Two strictly correlated electrons in a dot of 14 squares

In the continuous plane, the density ρ is constant on unit squares, listed with their lowest corners: A (2,0) 0.05, B (2,1) 0.15, C (3,1) 0.1, D (4,1) 0.05, E (2,2) 0.25, F (3,2) 0.2, G (1,3) 0.2, H (2,3) 0.3, J (0,4) 0.05, K (1,4) 0.15, L (2,4) 0.2, M (3,4) 0.2, P (3,5) 0.05, Q (4,5) 0.05. Pairs at distance d repel with w = 1/d. V is the least mean repulsion of any plan, a joint distribution of the 2 positions with density ρ.

Bounds on V are rounded outwards (lower ones down, upper ones up). Gaps come from the printed numbers.

With ∫rρ = (5.3, 6.6) and ∫r²ρ ≈ 40.63, the mean d² of a pair is at most about 2(40.63 − 71.65/2) = 9.61, which would need a fixed centre of mass. As w is falling and convex in d², V ≥ 0.322.

A plan on cell centres becomes a continuous one, with the same distances, when all particles slide together across their cells. This one gives V ≤ 0.402:
probability | cells | d² | repulsion, rounded
0.05 | AH | 9 | 0.333
0.15 | BL | 9 | 0.333
0.1 | CH | 5 | 0.447
0.05 | DH | 8 | 0.354
0.05 | EK | 5 | 0.447
0.05 | EL | 4 | 0.500
0.1 | EM | 5 | 0.447
0.05 | EP | 10 | 0.316
0.1 | FG | 5 | 0.447
0.1 | FK | 8 | 0.354
0.1 | GM | 5 | 0.447
0.05 | HJ | 5 | 0.447
0.05 | HQ | 8 | 0.354

For a lower bound, take any plan and round each coordinate up or down at random, independently and without bias, to a mesh of spacing h. That adds a variance of h²/6 on average, so if w″ ≤ κ the repulsion rises by at most κh²/6 for each pair and axis, or κh²/3 in all. Lowering 1/d to (3c² − d²)/(2c³) for d < c makes κ = 2/c³. Whatever the plan, each cell's weight goes equally to its corners, giving node occupations m. So for any potential u on the nodes, the rounded plan costs at least the mesh bound, Σmu + min(repulsion − Σu), minimized over all their configurations. For h = 1 and c = 2.7, with an optimal u rounded:
y = 0, x = 2, 3: m = 0.0125, 0.0125; u = 0.015, 0.023
y = 1, x = 2, 3, 4, 5: m = 0.05, 0.075, 0.0375, 0.0125; u = 0.089, 0.106, 0.067, 0.025
y = 2, x = 2, 3, 4, 5: m = 0.1, 0.175, 0.0875, 0.0125; u = 0.201, 0.218, 0.143, 0.067
y = 3, x = 1, 2, 3, 4: m = 0.05, 0.1875, 0.1875, 0.05; u = 0.193, 0.277, 0.294, 0.182
y = 4, x = 0, 1, 2, 3, 4: m = 0.0125, 0.1, 0.2125, 0.175, 0.05; u = 0.063, 0.176, 0.252, 0.269, 0.165
y = 5, x = 0, 1, 2, 3, 4, 5: m = 0.0125, 0.05, 0.0875, 0.1125, 0.075, 0.0125; u = 0.025, 0.101, 0.14, 0.157, 0.118, 0.042
y = 6, x = 3, 4, 5: m = 0.0125, 0.025, 0.0125; u = 0.073, 0.042, 0
Rounded down, Σmu is 0.3869 and the minimum is −0.042, with particles at (3, 0) and (3, 4).

Finer meshes, with upper bounds from sliding plans across cells of side h (the best of which stands for V in gap/V), give
h | nodes | c | mesh bound | κh²/3, rounded up | V ≥ | V ≤ | gap/V | time
1 | 28 | 2.7 | 0.344 | 0.034 | 0.310 | 0.402 | 25% | 0.01 s
1/2 | 83 | 2.6 | 0.3577 | 0.0095 | 0.3482 | 0.3745 | 7.2% | 0.02 s
1/3 | 166 | 2.6 | 0.3594 | 0.0043 | 0.3551 | 0.3700 | 4.1% | 0.04 s
1/4 | 277 | 2.6 | 0.3602 | 0.0024 | 0.3578 | 0.3690 | 3.0% | 0.1 s
1/6 | 583 | 2.5 | 0.3629 | 0.0012 | 0.3617 | 0.3679 | 1.7% | 0.7 s
1/8 | 1001 | 2.5 | 0.3631 | 0.0007 | 0.3624 | 0.3676 | 1.4% | 2 s

Averages over the finest plan (uncertified):
one electron in | its partner's position | distance
A, around (2.5, 0.5) | (2.7, 3.6) | 3.1
B, around (2.5, 1.5) | (2.7, 4.2) | 2.8
C, around (3.5, 1.5) | (2.2, 3.9) | 2.8
D, around (4.5, 1.5) | (2.2, 3.5) | 3.1
E, around (2.5, 2.5) | (2.7, 4.8) | 2.6
F, around (3.5, 2.5) | (1.5, 4.0) | 2.6
G, around (1.5, 3.5) | (3.8, 3.2) | 2.6
H, around (2.5, 3.5) | (3.1, 2.7) | 3.0
J, around (0.5, 4.5) | (2.9, 3.2) | 2.7
K, around (1.5, 4.5) | (3.1, 2.5) | 2.6
L, around (2.5, 4.5) | (2.7, 1.9) | 2.7
M, around (3.5, 4.5) | (1.9, 2.7) | 2.6
P, around (3.5, 5.5) | (2.5, 2.9) | 2.8
Q, around (4.5, 5.5) | (2.3, 3.2) | 3.2